Contact forces on a line: energy bounds for AABBC with masses 3 : 6 : 4

Particles on a continuous line, at zero total momentum, have H = Σpᵢ²/2mᵢ − Σgᵢⱼ δ(xᵢ − xⱼ), with ħ = 1, masses m_A = 3, m_B = 6 and m_C = 4, and couplings g_AA = −1, g_AB = 1, g_AC = 3, g_BB = 2 and g_BC = −1. Like particles are bosons. Bound the bottom E of the spectrum of AABBC, and test its stability.

Bounds given as decimals are rounded outwards (lower ones down, upper ones up), and decimal values of ε down. Percentages come from the printed numbers.

Pairs. If the kinetic energy is shared out as Σaᵢⱼpᵢⱼ², with pᵢⱼ conjugate to xᵢ − xⱼ, each attractive pair contributes at least −g²/4a. With μ the reduced mass, the naive a = 1/(8μ) drops the pairs' overall motion, and Hall and Post's a = (mᵢ + mⱼ)/(2μΣm) does not. Their optimized version also mixes spectators' momenta into each pᵢⱼ (particles are numbered alphabetically). Percentages are gaps to the best upper bound, relative to its size.
The attractive pairs AB, AC and BB get a = (1/16, 7/96, 1/24) and E ≥ 4 × (−4) + 2 × (−216/7) − 24 = −712/7 (320%), or a = (9/88, 49/528, 1/11) and E ≥ 4 × (−22/9) + 2 × (−1188/49) − 11 ≥ −69.27 (186%). With p₁₃ = (p₁ − p₃)/2 − (1/16)p₂ − (19/96)p₄ + (7/96)p₅, p₁₅ = (p₁ − p₅)/2 − (5/26)p₂ − (1/39)(p₃ + p₄) and p₃₄ = (p₃ − p₄)/2, the shares can be a = (0.085162, 0.23512, 0.13554), rounded down, and E ≥ −38.26 (58%).

Orderings. Cut space into the orderings of the particles, and split each contact's g into shares y and y′ for the two orderings that meet there. In one ordering, give the particles numbers u that step up by y from left to right. Completing the squares |∂ᵢΨ + 2mᵢuᵢΨ|², with Σmu shifted to 0, absorbs those shares and leaves the energy ε = −2[Σmu² − (Σmu)²/Σm], so E ≥ min ε. One choice is y = g/2. Another is Barta's, 2mᵢuᵢ = −∂ᵢ ln ψ for ψ = exp(−Σκᵢⱼ|xᵢ − xⱼ|) with κ = μg, and then ε is ψ's local energy. Mirror images are counted together.
Here κ = −3/2 (AA), 2 (AB), 36/7 (AC), 6 (BB) and −12/5 (BC).
ordering | ε for y = g/2 | 2mu from ψ | its ε
AABBC | −513/44 | −107/14, −149/14, 2/5, 62/5, 192/35 | −45.21
AABCB | −321/44 | −107/14, −149/14, 2/5, 72/7, 38/5 | −46.67
AACBB | −897/44 | −107/14, −149/14, 528/35, −22/5, 38/5 | −63.49
ABABC | −123/11 | −107/14, −18/5, −93/14, 62/5, 192/35 | −34.75
ABACB | −393/11 | −107/14, −18/5, −93/14, 72/7, 38/5 | −36.21
ABBAC | −648/11 | −107/14, −18/5, 42/5, −37/14, 192/35 | −21.63
ABBCA | −1113/44 | −107/14, −18/5, 42/5, −24/5, 107/14 | −29.32
ABCAB | −1317/44 | −107/14, −18/5, 0, 51/14, 38/5 | −17.85
ABCBA | −6 | −107/14, −18/5, 0, 18/5, 107/14 | −21.64
ACABB | −1113/11 | −107/14, 24/5, −5/14, −22/5, 38/5 | −19.07
ACBAB | −777/44 | −107/14, 24/5, −42/5, 51/14, 38/5 | −25.53
BAABC | −117/44 | −38/5, −51/14, −93/14, 62/5, 192/35 | −30.96
BAACB | −657/44 | −38/5, −51/14, −93/14, 72/7, 38/5 | −32.42
BABAC | −513/11 | −38/5, −51/14, 42/5, −37/14, 192/35 | −17.84
BACAB | −123 | −38/5, −51/14, 0, 51/14, 38/5 | −14.06
BBAAC | −1377/44 | −38/5, 22/5, 5/14, −37/14, 192/35 | −11.38
Halving is limited by BACAB, where u = (0, 1/2, 2, 7/2, 4) and E ≥ −2[299/2 − 44²/22] = −123 (408%). Barta's choice is limited by AACBB, and gives E ≥ −63.49 (162%).

Best shares. Maximizing min ε, with y + y′ ≥ g at each contact, is a convex problem, whose solution is rounded here. The last column compares its multipliers with the orderings' probabilities in the best one-term trial state, each rounded so that they add up to 1.
ordering | y | ε | probability
AABBC | −0.5, 1.26, 1, −0.67 | −25.72 | 0.040 / 0.026
AABCB | −0.5, 1.65, 0.58, −0.33 | −25.81 | 0.016 / 0.024
AACBB | −0.5, 2.23, −1.58, 1 | −25.70 | 0.156 / 0.071
ABABC | 0.62, −0.26, 1.71, −0.56 | −25.87 | 0.044 / 0.032
ABACB | 0.84, −0.65, 1.94, −0.44 | −25.71 | 0.023 / 0.030
ABBAC | 0.75, 1, −0.71, 1.34 | −25.86 | 0.091 / 0.089
ABBCA | 0.92, 1, −1.25, 1.66 | −25.71 | 0.122 / 0.099
ABCAB | 1.07, 0.22, 1.06, −0.18 | −25.63 | 0.024 / 0.042
ABCBA | 1.18, 0.25, 0.25, 1.18 | −26.04 | 0.013 / 0.025
ACABB | 1.15, 0.77, −0.49, 1 | −25.96 | 0.133 / 0.176
ACBAB | 1.49, −1.22, 1.49, 0.08 | −25.93 | 0.099 / 0.084
BAABC | 0.38, −0.5, 1.84, −0.43 | −25.74 | 0.031 / 0.027
BAACB | 0.16, −0.5, 2.11, −0.57 | −26.03 | 0.020 / 0.025
BABAC | 0.25, 1.11, −0.84, 1.51 | −25.75 | 0.068 / 0.075
BACAB | −0.07, 0.89, 0.89, −0.07 | −25.65 | 0.011 / 0.018
BBAAC | 1, −0.11, −0.5, 1.85 | −25.68 | 0.109 / 0.157
So E ≥ −26.04, and with six decimals in y, E ≥ −25.79 (6.4%, 0.1 s).

Upper bounds. The state exp(−Σ c × gap between neighbours) is continuous if each rate c depends only on the two groups that the gap separates, and an ordering then has weight Π1/c, as does its mirror image.
Barta's ψ has c = 107/14 (A|ABBC), 38/5 (B|AABC), 192/35 (C|AABB), 128/7 (AA|BBC), 787/70 (AB|ABC), 199/70 (AC|ABB), 16/5 (BB|AAC) and 626/35 (BC|AAB), and the weighted mean of its unrounded ε gives E ≤ −20.48. Rates (7.5, 8.9, 8.4, 16, 13, 6.5, 6.2, 18) give −23.64, and a sum of six such terms gives −24.23 (12 s).

Result. The same method bounds the fragments, whose energies are the break-up thresholds. For the whole cluster, −25.79 ≤ E ≤ −24.23. The thresholds obey E(AAC) + E(BB) ≥ −20.09, E(ABB) + E(AC) ≥ −17.33, E(ABBC) ≥ −16.33 and E(AABC) ≥ −15.83, and the rest are no lower than the last, so AABBC is stable by at least 4.1.